Moment hierarchy for the transverse-field Ising ferromagnet on a three-coordinated hexagonal net, J = (−0.8, −1), h = 1.5

Spins 1/2 with Pauli matrices X, Y, Z sit on an infinite three-coordinated hexagonal net. Its 3D cell has six sites (A1 to A6), and A3(0,−1,0) is A3 shifted by (0,−1,0) cells. Each cell's nine bonds form two symmetry classes:
class 1, J₁ = −0.8: A1–A3, A1–A3(0,−1,0), A2–A4, A2–A4(−1,−1,0), A5–A6, A5–A6(−1,0,0) (making chains)
class 2, J₂ = −1: A1–A2, A3–A5, A4–A6(0,0,1) (making dimers)
H = Σ J ZᵢZⱼ − h Σ Xᵢ counts each bond once, with h = 1.5. Bound the ground-state energy per site, e.

Bounds and proved ranges are rounded outwards (lower ends down, upper ends up), and a tiny safety margin can shift even round values. Gaps and percentages come from the printed numbers.

Let z₁, z₂ be the means of ⟨ZZ⟩ over each class and x that of ⟨X⟩ over the sites. Then e = −0.8 z₁ − 0.5 z₂ − 1.5 x. A site's X term anticommutes with its half of its bonds, of norm 1.3. Their squares add, so e ≥ −√(1.5² + 1.3²) ≥ −1.9850.

Any state bounds e from above. These repeat a unit along the given cell vectors, perhaps with commuting or disjoint gates on top, so that interval arithmetic can evaluate them on the infinite lattice.
optimized unit | repeated by | e ≤
six unentangled spins | (1,0,0) (0,1,0) (0,0,1) | −1.7326
six spins with 9 commuting gates exp(−iθSᶻSᶻ), one a bond, in local axes | (1,0,0) (0,1,0) (0,0,1) | −1.7515
two 12-site clusters | (2,0,0) (1,2,0) (1,0,1) | −1.7464
two 12-site clusters joined by six 4-site gates | (2,0,0) (1,0,−1) (0,2,0) | −1.7539

The matrix ⟨P†Q⟩ over any list of operators is positive semidefinite in every state. A ground state averaged over symmetries keeps its energy, so entries can be equated under translations and 12 point operations, and many vanish or coincide by spin symmetries and time reversal. Optimizing over the remaining entries, or moments, is a semidefinite program, whose dual certificate is verified in interval arithmetic. The list is centred on A1, with 1 included, and reach is the sum of an operator's sites' distances from the centre, in bonds. For example, with A1, A3, A2, A3(0,−1,0) as sites 0 to 3, the matrix's real part includes
P \ Q | Z₀ | Z₁ | Z₂ | Z₃ | iY₀
Z₀ | 1 | z₁ | z₂ | z₁ | x
Z₁ | z₁ | 1 | ⟨Z₁Z₂⟩ | ⟨Z₁Z₃⟩ | 0
Z₂ | z₂ | ⟨Z₁Z₂⟩ | 1 | ⟨Z₁Z₂⟩ | 0
Z₃ | z₁ | ⟨Z₁Z₃⟩ | ⟨Z₁Z₂⟩ | 1 | 0
iY₀ | x | 0 | 0 | 0 | 1

rung | operators added (how many) | moments | e ≥ | relative gap to −1.7539 | uncertified z₁, z₂, x | seconds
1 | X, Y, Z to reach 1 (12); H's own bond strings to reach 1 (3) | 16 | −1.8512 | 5.5% | 0.62, 0.63, 0.69 | <0.1
2 | X, Y, Z to reach 3 (66); H's own bond strings to reach 3 (9) | 211 | −1.7912 | 2.1% | 0.62, 0.64, 0.65 | <0.1
3 | other Pauli strings on bonds to reach 1 (24) | 340 | −1.7711 | 0.98% | 0.60, 0.61, 0.66 | 0.1
4 | products of spins two steps apart to reach 2 (81) | 808 | −1.7658 | 0.68% | 0.59, 0.61, 0.66 | 0.4
5 | three-spin products to reach 2 (81) | 1171 | −1.7639 | 0.57% | 0.59, 0.61, 0.66 | 1
6 | X, Y, Z to reach 4 (138); H's own bond strings to reach 7 (45); other Pauli strings on bonds to reach 3 (72) | 4359 | −1.7594 | 0.31% | 0.60, 0.61, 0.65 | 23
Three-spin products live on connected triples.

Starting from rung 5's −1.7639, each group of operators is either dropped or extended by one shell, and the extensions' gains were used to choose rung 6:
operators | e ≥ if dropped | next reach (how many) | moments | e ≥ if extended
X, Y, Z | −1.7713 | 4 (138) | 2708 | −1.7605
H's own bond strings | −1.7641 | 5 (21) | 1489 | −1.7638
other Pauli strings on bonds | −1.7647 | 3 (72) | 1659 | −1.7624
products of spins two steps apart | −1.7660 | not run | – | –
three-spin products | −1.7658 | 3 (243) | 2394 | −1.7614
Dropping X, Y, Z costs most, 0.0074 or 74% of that rung's gap. Of the extensions that were run, that of X, Y, Z gains most, 0.0034 or 34% of that rung's gap. Adding other Pauli strings on bonds gained 0.0201 at first, but only 0.0008 of that is lost by dropping them now.

Rung 6 raises the −1.9850 found by hand to −1.7594, with a separate certificate that isn't printed. So −1.7594 ≤ e ≤ −1.7539, which is 0.0213 to 0.0268 below the unentangled state's −1.7326. Quantum Monte Carlo on 864 sites at temperature 1/10 gives an uncertified −1.7539 ± 0.0005. Minimizing and maximizing a mean under rung 5 and e ≤ −1.7539 bounds it too.
symmetry-averaged mean | rung 6, uncertified | best trial state | proved range
z₁ | 0.597 | 0.608 | 0.455 to 0.705
z₂ | 0.613 | 0.623 | 0.474 to 0.719
x | 0.650 | 0.637 | 0.556 to 0.762
ZZ on A1–A4 (2 steps) | 0.556 | not run | 0.384 to 0.686
ZZ on A1–A1(0,1,0) (2 steps) | 0.552 | not run | 0.368 to 0.686
ZZ on A1–A6 (3 steps) | 0.544 | not run | 0.343 to 0.689
ZZ on A1–A2(0,1,0) (3 steps) | 0.543 | not run | not run
ZZ on A1–A1(1,1,0) (4 steps) | 0.542 | not run | not run

At other values of h, rung 5 and a state with commuting gates, its repeating unit and angles chosen afresh for each row, give these bounds, beside the rung's uncertified means:
h | e ≥ | e ≤ | relative gap | z₁ | z₂ | x | ZZ on A1–A4
0 | −1.3001 | −1.2999 | 0.015% | 1.00 | 1.00 | 0.00 | 1.00
0.5 | −1.3485 | −1.3483 | 0.015% | 0.96 | 0.96 | 0.20 | 0.96
1 | −1.4984 | −1.4959 | 0.17% | 0.84 | 0.84 | 0.41 | 0.83
2 | −2.1558 | −2.1329 | 1.1% | 0.28 | 0.32 | 0.89 | 0.17
2.5 | −2.6180 | −2.6085 | 0.36% | 0.18 | 0.21 | 0.95 | 0.07
3.5 | −3.5826 | −3.5793 | 0.092% | 0.12 | 0.15 | 0.98 | 0.03